A Delsarte–Yudin test of 8 mutually unbiased bases in dimension 7 as a ground state of (1 − r²)³ on ℂP⁶

N = 56 pure states of a system with 7 levels act as classical particles. Unit vectors x and y have the distance r = √(1 − |⟨x,y⟩|²). The energy E sums (1 − r²)³ over all 1540 pairs, and E₀ is its minimum. The candidate is all 8 mutually unbiased bases that are known to exist here.

Bounds are rounded outwards (lower ones down, upper ones up).

A vector is orthogonal to the 6 others of its basis, and has squared overlap 1/7 with the 49 in other bases.

With t = |⟨x,y⟩|², a pair has f(t) = t³. The zonal polynomials of ℂP⁶ are P₁ = (7t − 1)/6, P₂ = (36t² − 16t + 1)/21, P₃ = (165t³ − 135t² + 27t − 1)/56, … Decimals are calculated from unrounded values, and then rounded.
t | partners n | f | P₁ | P₂ | P₃
0 | 6 | 0 | −1/6 | 1/21 | −1/56
1/7 | 49 | 1/343 | 0 | −9/343 | 25/2401
So E/N = ½ Σ n f = 1/14. The candidate's structure factors S_k = 1 + Σ n P_k are S₁ = 0, S₂ = 0, S₃ = 275/196, so it's a 2-design. Any configuration's S_k are sums of squares, and for h = Σ c_k P_k,
2E/N = 56c₀ − h(1) + Σ n (f − h) + Σ_(k≥1) c_k S_k.
A bound needs h ≤ f and c₁, c₂, … ≥ 0.

Equality needs h to touch f at each of the candidate's values of t, tangentially except at 0. That takes degree 2, which the design's strength covers. The divided differences of f at 0, 1/7, 1/7 are
order 0: 0, 1/343, 1/343
order 1: 1/49, 3/49
order 2: 2/7
Newton's products expand as
t = 1/7 + (6/7) P₁
t(t − 1/7) = 3/196 + (38/147) P₁ + (7/12) P₂
So h = 5/686 + (94/1029) P₁ + (1/6) P₂. The slack f − h = t(t − 1/7)² is nonnegative on [0, 1).

Hence E₀/N ≥ (56c₀ − h(1))/2 = (56 × 5/686 − 13/49)/2. Both slack sums vanish exactly on the candidate, so it is a ground state, and 0.0714285 ≤ E₀/N ≤ 0.0714286. Newton's products have no negative coefficient on P₁, P₂, …, so the proof works for every f with nonnegative derivatives: the candidate is universally optimal in Cohn and Kumar's sense.

Lower degrees give 0.056 (degree 1, contacts at 0.127).